Certified bond orders and charges of uracil in the Pariser–Parr–Pople model

The molecule is C₄H₄N₂O₂, with the SMILES O=C1C=CNC(=O)N1. Its eight heavy atoms, numbered in that order, have one π orbital each, and the eight bonds are 1–2–…–7, 2–8 and 6–8. The Hamiltonian is H = −t Σ hᵢⱼ + Σ εᵢnᵢ + U Σ nᵢ↑nᵢ↓ + Σ Vᵢⱼ(nᵢ − zᵢ)(nⱼ − zⱼ), where hᵢⱼ = Σσ (c†ᵢσ cⱼσ + h.c.) hops along a bond. Here t = 2.4 eV and U = 11.26 eV. The site energy εᵢ is −4 eV on oxygens 1 and 7, −10 eV on nitrogens 5 and 8, and 0 elsewhere. The core charge zᵢ is 2 on atoms 5 and 8, and 1 elsewhere. The geometry is idealized as flat, with bonds of 1.4 Å, regular rings and radial bonds from the rings. The last sum has each pair of atoms once. At r Å apart, Vᵢⱼ is Ohno's form U/√(1 + (Ur/14.4)²) rounded to 0.01 eV, which at the shortest distances gives 7.59 eV at 1.40 Å, 5.25 eV at 2.425 Å and 4.68 eV at 2.80 Å.

Consider the lowest state of this finite lattice model with 10 π electrons and total spin S = Sᶻ = 0, or the equal mixture if there are several. We bound its expectation values of 12 local operators X, such as h₃₄, n₇, n₂↑n₂↓ and S₃·S₄. A bond's order is ⟨hᵢⱼ⟩/2.

Bounds are rounded outwards (lower ones down, upper ones up, after a tiny safety margin that can shift even round values). Ratios and percentages come from the printed numbers.

The Hückel levels are −11.623, −10.569, −5.287, −4.781, −2.578, 1.059, 1.867 and 3.911 eV, so 10 free electrons close a shell below a gap of 3.637 eV. Atom by atom, the frontier orbitals are (0.39, −0.23, −0.70, −0.51, 0.14, 0.07, −0.12, 0.05) at −2.578 eV and (0.29, −0.61, −0.16, 0.69, −0.14, −0.03, 0.02, 0.14) at 1.059 eV. A Lanczos vector of spin 0 over 3136 determinants shows that the lowest singlet has ⟨H⟩ ≤ −43.7829 eV, against −43.0957 eV for the best determinant found, a correlation energy of 0.6872 eV. So that singlet's ⟨X⟩ lies between the least and greatest values over all moments that obey its ceiling on ⟨H⟩, make ⟨A†B⟩ a positive semidefinite matrix, and have ⟨A†Z⟩ = 0 for Z = Σnᵢ − 10 and the total Sᶻ and S⁺. They are also invariant under spin rotations. A and B run over 1, cᵢσ, nᵢ, nᵢ↑nᵢ↓, cᵢ↑cᵢ↓ and the spins Sᵢ and the families below, together with adjoints, spin-rotated images and i ↔ j.

level | added | moments | ⟨H⟩ ≥ | room under the ceiling | room/correlation energy | seconds for all X
1 | nᵢ↓cᵢ↑ on the 8 atoms | 296 | −46.3017 | 2.5188 | 367% | 3.7
2 | c†ᵢσ cⱼσ′ and cᵢσ cⱼσ′ on the 8 bonds | 626 | −44.5561 | 0.7732 | 113% | 14
3 | Sᶻᵢcⱼ↑ + S⁻ᵢcⱼ↓ on the 8 bonds; nᵢcⱼ↑ on the 8 bonds; c†ⱼ↓cᵢ↑cᵢ↓ on the 8 bonds | 1870 | −44.0736 | 0.2907 | 42% | 160
4 | stationarity conditions, ⟨[H, A†B]⟩ = 0, true of any eigenstate, for A and B of the form cᵢ↑ or nᵢ↓cᵢ↑ | 1971 | −44.0701 | 0.2872 | 42% | 180

Each end of each interval on ⟨X⟩ has its own verified certificate.

X | free electrons | level 1 | level 2 | level 3 | level 4 | trial state
h₁₂ | 1.128 | [−0.14, 1.96] | [0.67, 1.75] | [0.970, 1.618] | [1.119, 1.472] | 1.359
h₂₃ | 1.105 | [−0.36, 1.84] | [0.31, 1.47] | [0.488, 1.228] | [0.565, 1.122] | 0.834
h₂₈ | 0.564 | [−0.33, 1.86] | [0.40, 1.53] | [0.615, 1.337] | [0.761, 1.201] | 0.987
h₃₄ | 1.583 | [0.04, 2.00] | [0.85, 1.87] | [1.166, 1.775] | [1.219, 1.715] | 1.560
h₄₅ | 0.559 | [−0.31, 1.89] | [0.39, 1.55] | [0.580, 1.329] | [0.704, 1.213] | 0.941
h₃₄ − h₂₃ | 0.478 | [−1.47, 2.17] | [−0.44, 1.45] | [0.032, 1.217] | [0.196, 1.071] | 0.726
n₂ | 0.576 | [0.22, 1.60] | [0.47, 1.29] | [0.591, 1.098] | [0.733, 0.970] | 0.814
n₇ | 1.738 | [0.87, 2.01] | [1.18, 1.94] | [1.366, 1.834] | [1.485, 1.719] | 1.628
n₂↑n₂↓ | 0.083 | [−0.01, 0.67] | [0.01, 0.43] | [0.052, 0.299] | [0.080, 0.251] | 0.145
n₇↑n₇↓ | 0.755 | [0.01, 1.01] | [0.23, 0.94] | [0.397, 0.837] | [0.487, 0.749] | 0.642
S₂·S₃ | −0.115 | [−0.66, 0.66] | [−0.39, 0.15] | [−0.235, 0.022] | [−0.223, 0.018] | −0.083
S₃·S₄ | −0.235 | [−0.71, 0.71] | [−0.57, −0.05] | [−0.470, −0.178] | [−0.456, −0.194] | −0.330

Level 2 proves that atom 7 has a negative π charge. Level 3 proves that bond 3–4 has a higher order than 2–3. Level 4 proves that atom 2 has a positive π charge. No level proves that the interaction raises ⟨n₂↑n₂↓⟩ or that the interaction lowers ⟨S₃·S₄⟩, as in the trial state. Subtracting level 4's intervals of h₃₄ and h₂₃ would give [0.097, 1.150], 1.20 times as wide as bounding the difference itself. Stationarity narrows the intervals by 6% for S₂·S₃ up to 53% for n₂.

A worse trial state raises the ceiling. At level 3 the interval for h₂₃ then grows like this:

ceiling raised by | room | interval | width/√room
0 | 0.2907 | [0.488, 1.228] | 1.4
0.3 | 0.5907 | [0.314, 1.369] | 1.4
0.9 | 1.1907 | [0.052, 1.551] | 1.4
4 | 4.2907 | [−0.812, 1.937] | 1.3

From the first row to the third, the width goes as the room to the power 0.50, near the ½ expected if the least energy at fixed ⟨X⟩ is quadratic in ⟨X⟩.